Ground state of a quantum graph with two independent loops and six Dirichlet ends

The wires are AB, AC, BD, BE, EF, EG, FI, GH, GM, HJ, IJ, IK, JM, KL, LN, AO, FO, HO, KO, LO, MO of length 1. On each, the Hamiltonian is −d²/dx². At an end marked O, ψ = 0. At the vertices A to N, ψ is continuous and its outgoing slopes add up to zero. Bound the lowest level λ₁.

Bounds are rounded outwards (lower ones down, upper ones up), and the tabulated energies are rounded up. Gaps come from the printed bounds.

The total length is 21, and cutting AC, BD or LN would isolate a part from O, so rearrangement onto an interval with one free end gives λ₁ ≥ π²/1764 ≥ 0.00559.

The torsion function w solves −w″ = 1. Its vertex values, named after the vertices, obey Σ(own − neighbour's)/ℓ = Σℓ/2, summed over a vertex's wires, of lengths ℓ:

6A − 2B − 2C = 3
−2A + 6B − 2D − 2E = 3
−2A + 2C = 1
−2B + 2D = 1
−2B + 6E − 2F − 2G = 3
−2E + 6F − 2I = 3
−2E + 6G − 2H − 2M = 3
−2G + 6H − 2J = 3
−2F + 6I − 2J − 2K = 3
−2H − 2I + 6J − 2M = 3
−2I + 6K − 2L = 3
−2K + 6L − 2N = 3
−2G − 2J + 6M = 3
−2L + 2N = 1

So (A, B, C, D, E, F, G, H, I, J, K, L, M, N) = (1022, 1472, 1165, 1615, 1350, 948, 1201, 912, 1065, 1106, 712, 642, 912, 785)/286.

wire | ℓ | w, with x from the first end | maximum | ∫w | ∫w²
AB | 1 | 511/143 + 593x/286 − x²/2 | 5.147 at B | 4.443 | 19.95
AC | 1 | 511/143 + x − x²/2 | 4.073 at C | 3.907 | 15.28
BD | 1 | 736/143 + x − x²/2 | 5.647 at D | 5.480 | 30.05
BE | 1 | 736/143 + 21x/286 − x²/2 | 5.150 at x = 21/286 | 5.017 | 25.19
EF | 1 | 675/143 − 259x/286 − x²/2 | 4.720 at E | 4.101 | 16.98
EG | 1 | 675/143 − 3x/143 − x²/2 | 4.720 at E | 4.543 | 20.66
FI | 1 | 474/143 + 10x/11 − x²/2 | 3.728 at x = 10/11 | 3.603 | 12.99
GH | 1 | 1201/286 − 73x/143 − x²/2 | 4.199 at G | 3.777 | 14.36
GM | 1 | 1201/286 − 73x/143 − x²/2 | 4.199 at G | 3.777 | 14.36
HJ | 1 | 456/143 + 337x/286 − x²/2 | 3.867 at J | 3.611 | 13.08
IJ | 1 | 1065/286 + 92x/143 − x²/2 | 3.931 at x = 92/143 | 128/33 | 15.05
IK | 1 | 1065/286 − 105x/143 − x²/2 | 3.724 at I | 3.190 | 10.30
JM | 1 | 553/143 − 51x/286 − x²/2 | 3.867 at J | 3.611 | 13.08
KL | 1 | 356/143 + 73x/286 − x²/2 | 2.522 at x = 73/286 | 2.450 | 6.01
LN | 1 | 321/143 + x − x²/2 | 2.745 at N | 2.578 | 6.67
AO | 1 | 511/143 − 879x/286 − x²/2 | 3.573 at A | 1.870 | 4.56
FO | 1 | 474/143 − 805x/286 − x²/2 | 3.315 at F | 1.741 | 3.95
HO | 1 | 456/143 − 769x/286 − x²/2 | 3.189 at H | 1.678 | 3.66
KO | 1 | 356/143 − 569x/286 − x²/2 | 2.490 at K | 1.328 | 2.28
LO | 1 | 321/143 − 499x/286 − x²/2 | 2.245 at L | 1.206 | 1.88
MO | 1 | 456/143 − 769x/286 − x²/2 | 3.189 at M | 1.678 | 3.66

For a positive function, the least value of −w″/w is a lower bound (Barta), so λ₁ ≥ 1/max w ≥ 0.1770. As a trial state, w gives λ₁ ≤ ∫w/∫w² ≈ 67.47/254.0, at most 0.2657.

Grounding one more vertex (ψ = 0 there) gives a lowest level of at most λ₂. The new torsion function peaks at 3.736 for A, 3.297 for B, 4.502 for C, 3.586 for D, 49/18 for E, 4.383 for F, 4.129 for G, 4.937 for H, 225/46 for I, 4.914 for J, 5.401 for K, 189/34 for L, 4.937 for M and 5.605 for N. With E grounded it has A = 2, B = 2, C = 5/2, D = 5/2, F = 4/3, G = 11/6, H = 2, I = 5/2, J = 8/3, K = 2, L = 2, M = 2, N = 5/2 and peaks on IJ, so Barta gives λ₂ ≥ 0.367.

With more digits, the energy of w is 67.469/254.02 ≈ 0.26561, and its variance is 21/254.02 − 0.26561² ≈ 0.01212. Temple's bound is 0.26561 − 0.01212/(0.367 − 0.26561), so λ₁ ≥ 0.1460, no better than Barta's 0.1770. Each further step solves −v″ = w and replaces w by v. The table gives its energy and variance, and Temple's bound both with λ₂ ≥ 0.367 and with λ₂ ≥ 0.483, which an exact count of levels proves.

step | upper | variance | lower, with 0.367 | with 0.483 | smaller gap/upper | time so far
1 | 0.26561 | 0.01212 | 0.1460 | 0.2098 | 21% | <1 ms
2 | 0.25588 | 0.000726 | 0.2493 | 0.2526 | 1.3% | 3 ms
3 | 0.2538645 | 0.00016834 | 0.25237 | 0.25312 | 0.29% | 7 ms
4 | 0.253363 | 4.3×10⁻⁵ | 0.25298 | 0.25317 | 0.076% | 10 ms